7 repelling beads joined by 10 springs

Classical beads a to g move in three dimensions. Each of the springs ab, ad, ae, bc, be, bf, cd, cf, de, fg has the energy r²/2, and each of the 21 pairs of beads adds 1/r, r being their distance. Springs can cross. Enclose the lowest energy E₀.

Bounds are rounded outwards (lower ones down, upper ones up), the best c down, and energies in other dimensions up. Gaps come from the printed bounds.

For any w > 0, 1/r ≥ m(w) − wr²/2 with m = (3/2)w^(1/3), and equality at w = 1/r³. Giving each pair a weight w leaves Σ m(w) plus a quadratic form in the positions, with the matrix Ω = L − L(w), where L is the springs' graph Laplacian and L(w) that of the weights. So Ω ⪰ 0 proves E₀ ≥ Σ m(w).

Equal weights. The degrees are 3, 4, 3, 3, 3, 3, 1, and det(λ − L) = λ(λ − 4)(λ⁵ − 16λ⁴ + 95λ³ − 256λ² + 301λ − 112). Its lowest nonzero root, 0.66655, must cover the eigenvalue 7w of L(w), so w = 0.09522 (rounded down) and E₀ ≥ 14.38.

Paths. There are 10, 8, 3 pairs at graph distances D = 1, 2, 3. Try w = c/D³. By Cauchy–Schwarz a pair's r² is at most D times the sum of r² along a shortest path, so it loads each spring there by c/D², shared equally among such paths. The loads, divided by c, are
bf: 1 + 3/4 + 2/9 = 1.9722
fg: 1 + 2/4 + 3/9 = 1.8333
cd: 1 + (7/3)/4 + 1/9 = 1.6944
cf: 1 + 2/4 + 1/9 = 1.6111
ab be: 1 + (11/6)/4 + 1/9 = 1.5694
bc: 1 + (4/3)/4 = 1.3333
ad de: 1 + (5/6)/4 = 1.2083
ae: 1
Loads up to 1 keep Ω ⪰ 0, so c ≈ 0.5070. The unrounded c gives m ≈ 1.1961, 0.5981, 0.3987 and E₀ ≥ 17.94. Testing Ω directly allows c = 0.5832, for 18.79.

Free weights. E is convex in the Gram matrix of the beads, so its minimum in 6 dimensions is easy to find, and its unrounded distances give the best w, here rounded down.
pairs | D | r | w | m
ab be | 1 | 1.200 | 0.578 | 1.2495
ad de | 1 | 1.088 | 0.776 | 1.3784
ae | 1 | 0.944 | 1.18 | 1.5851
bc | 1 | 1.057 | 0.847 | 1.4192
bf | 1 | 1.306 | 0.448 | 1.1478
cd | 1 | 1.275 | 0.482 | 1.1761
cf | 1 | 1.176 | 0.614 | 1.2749
fg | 1 | 1.228 | 0.539 | 1.2207
ac ce | 2 | 1.769 | 0.18 | 0.8469
af ef | 2 | 2.429 | 0.0697 | 0.6173
bd | 2 | 1.408 | 0.358 | 1.0651
bg | 2 | 2.491 | 0.0647 | 0.6022
cg | 2 | 2.329 | 0.0791 | 0.6439
df | 2 | 2.337 | 0.0782 | 0.6414
ag eg | 3 | 3.620 | 0.021 | 0.4138
dg | 3 | 3.552 | 0.0223 | 0.4222
Ω has the diagonal 0.195, 1.126, 0.618, 0.508, 0.195, 1.181, 0.253, and exact elimination finds only the positive pivots 0.195, 0.214, 0.192, 0.02, 0.008, 0.006. So E₀ ≥ 20.210. Weights of 14 digits (<0.01 s) give 20.221200, and with the best of 150 descents in 3D,
20.221200 ≤ E₀ ≤ 20.221201.

Relative to the upper bound, the gap is 29% with equal weights, 11% with paths, 7.1% with the best c and under 0.0001% with free weights. The relaxed optimum spans 3 dimensions (numerically), with Σx² = 11.1, 1.21, 0.446 along its principal axes. The best energies found in 1D (22.4746) and in 2D (20.4953) obey the same bound.